Enclosing the natural occupation numbers of cis-nitrous acid

cis-Nitrous acid, HONO, is a chain H–O–N–O′ with dihedral angle τ (0° is cis), with z pointing from O to N and H in the yz plane on the +y side. It has O–H = 0.99 Å, O–N = 1.37 Å, O′–N = 1.18 Å, ∠HON = 106°, ∠O′NO = 114° and τ = 0°. Ĥ is the Coulomb Hamiltonian of 8 electrons (16 more are frozen) in 8 orbitals: 1a″² 9a′² 2a″² 10a′² of Hartree–Fock (RHF) in cc-pVDZ, and the span of their 4 most occupied MP2 natural virtuals. Its rounded integrals define a finite-basis problem, not the continuum one. Energies are in mEh, with totals counted from E(RHF) = −204.660 Eh. The Fock levels are 1a″ −690 (38% on N), 9a′ −604 (51% on O), 2a″ −526 (63% on O), 10a′ −466 (52% on O′), 3a″ 208 (57% on N), 11a′ 658, 12a′ 829 (39% on N) and 4a″ 1173. Percentages are uncertified weights of orbitals on atoms and, below, of vectors in excitations i → a of the RHF determinant (only the largest are listed).

ψ is the lowest of 900 ¹A′ states (in Cs), and n₁ ≥ … ≥ n₈ are the eigenvalues of its spin-summed one-electron density matrix. Given sharp floors L under its energy and β under the next level, bound them from the energies E and occupations of trial states φ: configuration interaction truncated by excitation rank. Bounds are rounded outwards. Widths are taken from the printed bounds; other table entries, intermediate steps and diagnostics use unrounded values.

As an exception, sums of occupations come from their rounded bounds. The margin (±) from Weyl's inequality is rounded up.

The second ¹A′ level (78% 2a″ → 3a″), rounded down, is β = 308. A verified Cholesky factorization of Ĥ − β plus a rank-one term proves that only ψ lies below it (this step needs the whole matrix, and is not timed below). A converged Temple bound gives L ≈ −92.841. By Eckart, the angle between φ and ψ has sin²θ ≤ (E − L)/(β − L). Half of any orbital's occupation is a probability, sin²α, and no measurement separates two states by more than their angle, so α moves by at most θ. By min–max this holds for each n_k.

CISD lies 4.0409 above L, so θ ≤ arcsin √(4.0409/400.841) ≈ 0.1006. Its n₅ = 0.0718 has α = 0.1906, so ψ's lies between 2 sin²(0.1906 − θ) and 2 sin²(0.1906 + θ), in [0.016, 0.165]. Its n₄ = 1.9368 has α = 1.3921, so ψ's lies between 2 sin²(1.3921 − θ) and 2 sin²(1.3921 + θ), in [1.848, 1.988]. Weyl's inequality with the trace distance gives only n₅ = 0.0718 ± 0.201, which does not even prove it positive. The last column divides by the uncertified true n₅ = 0.0803.
φ | dimension | ms to find φ | E − L | θ ≤ | true θ (uncertified) | n₄ of φ | of ψ | n₅ of φ | of ψ | width/n₅
RHF | 1 | <0.1 | 92.8 | 0.503 | 0.25 | 2 | [1.536, 2] | 0 | [0, 0.464] | 5.8
CISD | 81 | 1 | 4.04 | 0.101 | 0.038 | 1.9368 | [1.848, 1.988] | 0.0718 | [0.016, 0.165] | 1.9
CISDT | 289 | 8 | 3.05 | 0.0874 | 0.031 | 1.9353 | [1.859, 1.983] | 0.0745 | [0.022, 0.155] | 1.7
CISDTQ | 611 | 44 | 0.0716 | 0.0134 | 0.0039 | 1.9301 | [1.919, 1.940] | 0.0801 | [0.069, 0.091] | 0.27
CISDTQ5 | 819 | 95 | 0.0322 | 0.00897 | 0.0025 | 1.9300 | [1.923, 1.937] | 0.0802 | [0.073, 0.088] | 0.19
CISDTQ56 | 891 | 120 | 0.000328 | 0.000905 | 0.00022 | 1.9299 | [1.9292, 1.9306] | 0.0803 | [0.0795, 0.0810] | 0.019

With CISDTQ56's θ ≤ 0.000905:
occupation | φ's natural orbital | in φ | α | in ψ
n₁ | 94% 9a′ | 1.98998 | 1.49994 | [1.98971, 1.99024]
n₂ | 59% 1a″ | 1.98288 | 1.47815 | [1.98254, 1.98322]
n₃ | 94% 10a′ | 1.97838 | 1.46664 | [1.97800, 1.97876]
n₄ | 59% 2a″ | 1.92992 | 1.38250 | [1.9292, 1.9306]
n₅ | 100% 3a″ | 0.08027 | 0.20170 | [0.0795, 0.0810]
n₆ | 97% 11a′ | 0.01963 | 0.09924 | [0.01927, 0.02000]
n₇ | 100% 4a″ | 0.00957 | 0.06922 | [0.00931, 0.00982]
n₈ | 97% 12a′ | 0.00937 | 0.06850 | [0.00912, 0.00962]

The weak occupations, from n₅ on, add up to [0.1172, 0.1205], while 8 less the others gives [0.1171, 0.1206]. Between 0.02 and 1.98, a common rule for choosing active orbitals, lie n₃ to n₅, and n₆ remains undecided. Lowering L by 0.1 would widen n₅ to [0.068, 0.094], by 1 to [0.045, 0.124] and by 10 to [0.004, 0.247].

Varying O–N, with new orbitals, CISDTQ56 gives:
O–N | E − L | β − L | θ ≤ | n₄ of φ | of ψ | n₅ of φ | of ψ
1.20 Å | 9.23×10⁻⁵ | 473 | 0.000442 | 1.9412 (2a″) | [1.94087, 1.94148] | 0.0679 (3a″) | [0.06762, 0.06827]
1.37 Å | 0.000328 | 401 | 0.000905 | 1.9299 (2a″) | [1.9292, 1.9306] | 0.0803 (3a″) | [0.0795, 0.0810]
1.60 Å | 0.00186 | 273 | 0.00261 | 1.9198 (1a″) | [1.9177, 1.9219] | 0.0946 (3a″) | [0.0923, 0.0968]
1.80 Å | 0.00230 | 208 | 0.00333 | 1.9074 (10a′) | [1.9045, 1.9102] | 0.0983 (3a″) | [0.0954, 0.1013]
2.20 Å | 0.00448 | 141 | 0.00563 | 1.7470 (10a′) | [1.739, 1.755] | 0.2536 (11a′) | [0.246, 0.262]

So n₅ rises at each step up to 1.60 Å.